Ising model on the square-kagome lattice, with J₁, J₂, J₃, Y and h

The infinite square-kagome lattice has sites (−1,−1), (1,−1), (−1,1), (1,1) of type A and (3,0), (0,3) of type B, repeated with periods (6,0) and (0,6), with metric R² = x² + y². Each site has a spin σ = ±1, and H = Σ J σᵢσⱼ + Σ Y σᵢσⱼσₖσₗ − Σ h σᵢ, counting each pair once, with couplings labelled by symmetry class. Y acts on every image of the square (−1,−1), (1,−1), (−1,1), (1,1) (1/6 per site).

class | R² | example | pairs per site
1 | 4 | (−1,1) to (1,1), A–A | 2/3
2 | 5 | (1,1) to (3,0), A–B | 4/3
3 | 8 | (−1,−1) to (1,1), A–A | 1/3

Bound the ground-state energy per site, E₀, for (J₁, J₂, J₃, Y, h) = (2, 2, 2, −1, 6), (12, −9, 7, −4, 5) and (−12, −4, 2, 3, 3).

With spatial averages M = ⟨σ⟩, C = ⟨σᵢσⱼ⟩ and U = ⟨σᵢσⱼσₖσₗ⟩, the energy per site is E = (2/3)J₁C₁ + (4/3)J₂C₂ + (1/3)J₃C₃ + (1/6)YU − (2/3)hM_A − (1/3)hM_B. An inequality that holds in every state of a small cluster can be averaged over all the cluster's symmetry images. That makes it a linear constraint on these moments in any configuration, periodic or not. Below, a, b, c, … are the values on a cluster's sites, in order, and brackets give the classes of their pairs. Each step adds a constraint that the last optimum violates, and minimizes E again. The steps were picked from a wider search, with the final certificate known.

For (2, 2, 2, −1, 6), E = −4M_A − 2M_B + (4/3)C₁ + (8/3)C₂ + (2/3)C₃ − (1/6)U. Term by term, E ≥ −65/6 at the moments (M_A, M_B, C₁, C₂, C₃, U) = (1, 1, −1, −1, −1, 1).
On the pair a (3,0), b (1,1) [types BA; in class 2], L₁ = ⟨(1−a)(1−b)⟩ = 1 − M_A − M_B + C₂ ≥ 0. It was −2 at the last optimum; now linear programming gives E ≥ −41/6 at (1, −1, −1, −1, −1, 1).
On (−1,1), (1,1) [types AA; in class 1], L₂ = ⟨(1−a)(1−b)⟩ = 1 − 2M_A + C₁ ≥ 0. It was −2; now E ≥ −29/6 at (0, 0, −1, −1, −1, 1).
On the triangle a (1,−1), b (3,0), c (1,1) [types ABA; ac in class 1; ab, bc in 2], ⟨(a+b+c)²⟩ = 3 + 2C₁ + 4C₂ ≥ 1, as the sum is odd, so L₃ = 1 + C₁ + 2C₂ ≥ 0. It was −2; now E ≥ −25/6 at (1, −1, 1, −1, −1, 1).
On (−1,−1), (1,1) [types AA; in class 3], L₄ = ⟨(1−a)(1−b)⟩ = 1 − 2M_A + C₃ ≥ 0. It was −2, but (0, 1, −1, 0, −1, 1) still reaches −25/6.
On (1,−1), (−1,1), (1,1) [types AAA; ac, bc in 1; ab in 3], (a+b+c)² ≥ 1 gives L₅ = 1 + 2C₁ + C₃ ≥ 0. It was −2; now E ≥ −67/18 at (1/3, 1/3, −1/3, −1/3, −1/3, 1).
On the square a (−1,−1), b (1,−1), c (−1,1), d (1,1) [types AAAA; ab, ac, bd, cd in 1; ad, bc in 3], ⟨(a+b+c+d−1)²⟩ = 5 − 8M_A + 8C₁ + 4C₃ ≥ 1, so L₆ = 1 − 2M_A + 2C₁ + C₃ ≥ 0. It was −2/3; now E ≥ −7/2 at (1/2, 0, 0, −1/2, 0, 1).
On the square a (−1,−1), b (1,−1), c (−1,1), d (1,1) [types AAAA], add these lines, whose means follow the arrows:
  −2(a + b + c + d) → −8M_A
  ab + ac + bd + cd → 4C₁
  ad + bc → 2C₃
  −abcd → −U
Over 2⁴ states the least sum is −3, so L₇ = 3 − 8M_A + 4C₁ + 2C₃ − U ≥ 0. It was −2; now E ≥ −19/6 at (1/2, 0, 0, −1/2, 0, −1).
The certificate is E + 19/6 = 2L₁ + (1/3)L₃ + (1/6)L₄ + (1/6)L₆ + (1/6)L₇, in which no term is negative. From above, a search of periodic cells suggests σ = −1 only at (1,−1), (−3,0), (1,1), (5,1), (−1,5), with periods (6,6), (6,−6) (12-site cell). Per cell 4 of 8, 12 of 16 and 4 of 4 pairs are antiparallel, and the moments are (0, 1/2, 0, −1/2, −1, 1), so E₀ = −19/6.
Relative to the ordering energy (a uniformly random configuration’s energy minus this one’s), 19/6, the gap went 242%, 116%, 53%, 32%, 32%, 18%, 11%, 0, and dropping one constraint reopens it to 116% (L₁), 11% (L₃), 5.3% (L₄), 2.6% (L₆) or 11% (L₇). The simpler choice of σ = +1 on type A and σ = −1 on type B has moments (1, −1, 1, −1, 1, 1), so the certificate's nonzero term is L₆ = 2, and it lies (1/6)·2 = 1/3 above the lower bound.

For (12, −9, 7, −4, 5), E = −(10/3)M_A − (5/3)M_B + 8C₁ − 12C₂ + (7/3)C₃ − (2/3)U. With L₁ to L₇, E ≥ −20 at (0, 1, −1, 1, 1, 1).
On the sites of L₁, L₈ = ⟨(1−a)(1+b)⟩ = 1 + M_A − M_B − C₂ ≥ 0. It was −1; now E ≥ −55/3 at (0, 0, −1, 1, 1, 1).
On the sites of L₃, (a−b+c)² ≥ 1 gives L₉ = 1 + C₁ − 2C₂ ≥ 0. It was −2; now E ≥ −59/6 at (0, 1/2, 0, 1/2, −1, 1).
The certificate is E + 59/6 = (11/12)L₄ + (5/4)L₆ + (1/12)L₇ + (5/3)L₈ + (31/6)L₉ + (7/12)(1 − U). Take σ = −1 only at (−1,1), (1,1), (0,3), (−1,5), (1,5), with periods (6,6), (6,−6) (12-site cell). Per cell 4 of 8, 4 of 16 and 4 of 4 pairs are antiparallel, which matches the optimum, so E₀ = −59/6.
Relative to the ordering energy, 59/6, the gap went 103%, 86%, 0, and dropping one constraint reopens it to 1.7% (L₇), 8.5% (L₈) or 86% (L₉). Dropping just L₄ or L₆ costs nothing. As C₂ = 1/2 − (1/4)L₄ + (1/4)L₆ − (1/2)L₉, any configuration within ε of E₀ has 1/2 − (3/11)ε ≤ C₂ ≤ 1/2 + (1/5)ε.

For (−12, −4, 2, 3, 3), E = −2M_A − M_B − 8C₁ − (16/3)C₂ + (2/3)C₃ + (1/2)U. With L₁ to L₉, E ≥ −97/6 at (1, 1, 1, 1, 1, −1).
On the sites of L₇, add:
  −(ad + bc) → −2C₃
  abcd → U
Over 2⁴ states the least sum is −1, so L₁₀ = 1 − 2C₃ + U ≥ 0. It was −2; now E ≥ −46/3 at (1/2, 1/2, 1, 1, 0, −1).
On the sites of L₅, (a+b−c)² ≥ 1 gives L₁₁ = 1 − 2C₁ + C₃ ≥ 0. It was −1; now E ≥ −91/6 at (1, 1, 1, 1, 1, 1).
The certificate is E + 91/6 = L₄ + (1/2)L₁₀ + (2/3)L₁₁ + (1 − M_B) + (20/3)(1 − C₁) + (16/3)(1 − C₂). Take σ = +1 everywhere. Per cell 0 of 4, 0 of 8 and 0 of 2 pairs are antiparallel, which matches the optimum, so E₀ = −91/6.
Relative to the ordering energy, 91/6, the gap went 6.6%, 1.1%, 0, and dropping one constraint reopens it to 6.6% (L₁₀) or 1.1% (L₁₁). Dropping just L₄ costs nothing. For general couplings the multipliers are h/3 on L₄, Y/6 on L₁₀, (J₃ + Y − h)/3 on L₁₁, h/3 on (1 − M_B), (2h − 2J₁ − 2J₃ − 2Y)/3 on (1 − C₁) and −4J₂/3 on (1 − C₂). Varying h alone, the proof holds for 0 ≤ h ≤ 5.

The searches whose results were kept took 0.2 s.